Critical couplings of the tail 1/r⁴ + 1/r⁵ outside a hard core in four dimensions, from Birman–Schwinger traces

In the continuum in four dimensions, H = −∇² − g v(r) (ħ = 1, mass ½), with v(r) = 1/r⁴ + 1/r⁵ outside a hard core at r = 1, where the wavefunction vanishes. Bound states with ℓ = 0 appear at couplings g₁ < g₂ < …. Bound the first two from the sums Tₙ = Σⱼ gⱼ⁻ⁿ, then repeat for ℓ = 1 and for ℓ = 2.

Bounds are rounded outwards (lower ones down, upper ones up). Percentages come from the printed numbers.

At zero energy the decaying radial function is f/r², with f″ − f′/r = −g v f and f(∞) = 1. It fits the core when the Jost function D(g) = f(1) vanishes. In f = Σ(−g)ⁿfₙ, with f₀ = 1, the step from v fₙ to fₙ₊₁ turns r^(−p) into r^(2−p)/((p − 2)p). With D = Σ(−g)ⁿdₙ:

v f₀ = 1/r⁴ + 1/r⁵
f₁ = 1/(8r²) + 1/(15r³)
d₁ = 1/8 + 1/15 = 23/120 ≈ 0.1916667
v f₁ = 1/(8r⁶) + 23/(120r⁷) + 1/(15r⁸)
f₂ = 1/(192r⁴) + 23/(4200r⁵) + 1/(720r⁶)
d₂ = 1/192 + 23/4200 + 1/720 = 1217/100800 ≈ 0.01207341
v f₂ = 1/(192r⁸) + 359/(33600r⁹) + 173/(25200r¹⁰) + 1/(720r¹¹)
f₃ = 1/(9216r⁶) + 359/(2116800r⁷) + 173/(2016000r⁸) + 1/(71280r⁹)
d₃ = 1/9216 + 359/2116800 + 173/2016000 + 1/71280 ≈ 0.0003779452
d₄ ≈ 7.075570×10⁻⁶, d₅ ≈ 8.813457×10⁻⁸, d₆ ≈ 7.831436×10⁻¹⁰

Decimals are shown rounded, and later steps use unrounded values. D is the determinant Π(1 − g/gⱼ) of a positive kernel, so T₁ = d₁, T₂ = d₁T₁ − 2d₂, and so on by Newton's identities:

T₂ = 529/14400 − 1217/50400 = 141/11200 ≈ 0.01258929
T₃ = 1081/448000 − 27991/12096000 + 2112091/1862784000 = 30617/24837120 ≈ 0.001232711
T₄ ≈ 0.0002362697 − 0.0001519956 + 0.00007243950 − 0.00002830228 ≈ 0.0001284113
T₅ ≈ 0.00001357171, T₆ ≈ 1.439896×10⁻⁶

Positivity means Tₙ^(−1/n) < g₁ < Tₙ₋₁/Tₙ. By Bonferroni's inequalities, the first zero of D cut off at order n is a lower bound for odd n and an upper one for even n. A validated node count gives 9.411411 < g₁ < 9.411412, and brackets give each printed bound's relative error, from the middle of that interval.

n | Tₙ^(−1/n) | Tₙ₋₁/Tₙ | zero at order n
1 | 5.21 (45%) | none | 5.21 (45%)
2 | 8.91 (5.3%) | 15.23 (62%) | none
3 | 9.326 (0.91%) | 10.22 (8.6%) | 8.66 (8.0%)
4 | 9.393 (0.20%) | 9.60 (2.0%) | 9.56 (1.6%)
5 | 9.4074 (0.043%) | 9.462 (0.54%) | 9.399 (0.13%)
6 | 9.41047 (0.010%) | 9.426 (0.16%) | 9.41215 (0.0078%)

Four traces also define a 2×2 Ritz problem, (T₁ − gT₂)(T₃ − gT₄) = (T₂ − gT₃)², or g² − 93.71662g + 801.6139 = 0. Its roots G₁ ≈ 9.5208 and G₂ ≈ 84.196 give g₁ ≤ 9.53, 1.6 times closer than T₃/T₄, and g₂ ≤ 84.2. Taking G₂⁻⁴ ≈ 1.99×10⁻⁸ out of T₄ raises that trace's bound from 9.39397 to g₁ ≥ 9.39433, which removes 2.1% of its error. Taking G₁⁻² ≈ 0.011032 out of T₂ gives g₂ ≥ 25.3, which is 22% below the node count's g₂ ≈ 32.480.

For ℓ = 1, the divisor is (p − 2)(p + 2):
v f₀ = 1/r⁴ + 1/r⁵
f₁ = 1/(12r²) + 1/(21r³)
d₁ = 1/12 + 1/21 = 11/84 ≈ 0.1309524
v f₁ = 1/(12r⁶) + 11/(84r⁷) + 1/(21r⁸)
f₂ = 1/(384r⁴) + 11/(3780r⁵) + 1/(1260r⁶)
d₂ = 1/384 + 11/3780 + 1/1260 = 109/17280 ≈ 0.006307870
v f₂ = 1/(384r⁸) + 667/(120960r⁹) + 1/(270r¹⁰) + 1/(1260r¹¹)
f₃ = 1/(23040r⁶) + 667/(9313920r⁷) + 1/(25920r⁸) + 1/(147420r⁹)
d₃ = 1/23040 + 667/9313920 + 1/25920 + 1/147420 = 233027/1452971520 ≈ 0.0001603796
d₄ ≈ 2.532512×10⁻⁶
T₂ = 121/7056 − 109/8640 = 1919/423360 ≈ 0.004532785
T₃ = 21109/35562240 − 1199/1451520 + 233027/484323840 = 210779/847566720 ≈ 0.0002486872
T₄ ≈ 0.00003256618 − 0.00002859222 + 0.00002100209 − 0.00001013005 ≈ 0.00001484600
Then g² − 149.9287g + 2206.154 = 0, so 16.110 ≤ g₁ ≤ 16.54 and, from T₂, 33.7 ≤ g₂ ≤ 133.4.

For ℓ = 2, the divisor is (p − 2)(p + 4):
v f₀ = 1/r⁴ + 1/r⁵
f₁ = 1/(16r²) + 1/(27r³)
d₁ = 1/16 + 1/27 = 43/432 ≈ 0.09953704
v f₁ = 1/(16r⁶) + 43/(432r⁷) + 1/(27r⁸)
f₂ = 1/(640r⁴) + 43/(23760r⁵) + 1/(1944r⁶)
d₂ = 1/640 + 43/23760 + 1/1944 = 6649/1710720 ≈ 0.003886668
v f₂ = 1/(640r⁸) + 641/(190080r⁹) + 497/(213840r¹⁰) + 1/(1944r¹¹)
f₃ = 1/(46080r⁶) + 641/(17297280r⁷) + 71/(3421440r⁸) + 1/(262440r⁹)
d₃ = 1/46080 + 641/17297280 + 71/3421440 + 1/262440 ≈ 0.00008332113
d₄ ≈ 1.139312×10⁻⁶
T₂ = 1849/186624 − 6649/855360 = 21907/10264320 ≈ 0.002134287
T₃ = 942001/4434186240 − 285907/739031040 + 2801749/11208637440 ≈ 0.00007553657
T₄ ≈ 7.5186864×10⁻⁶ − 8.2952623×10⁻⁶ + 8.2935384×10⁻⁶ − 4.5572486×10⁻⁶ ≈ 2.959714×10⁻⁶
Then g² − 218.2681g + 4849.434 = 0, so 24.11 ≤ g₁ ≤ 25.11 and, from T₃, 43.2 ≤ g₂ ≤ 194.

In these two cases node counts give g₁ ≈ 16.179 and 24.289, and g₂ ≈ 45.501 and 59.881, so g₂/g₁ goes from 3.45 to 2.81 and 2.47. Bargmann's 1/T₁ now falls short of g₁ by 53% and 59%, and T₂^(−1/2) by 8.2% and 11%. Since 25.11 < 25.3, the first ℓ = 2 level binds before the second ℓ = 0 level.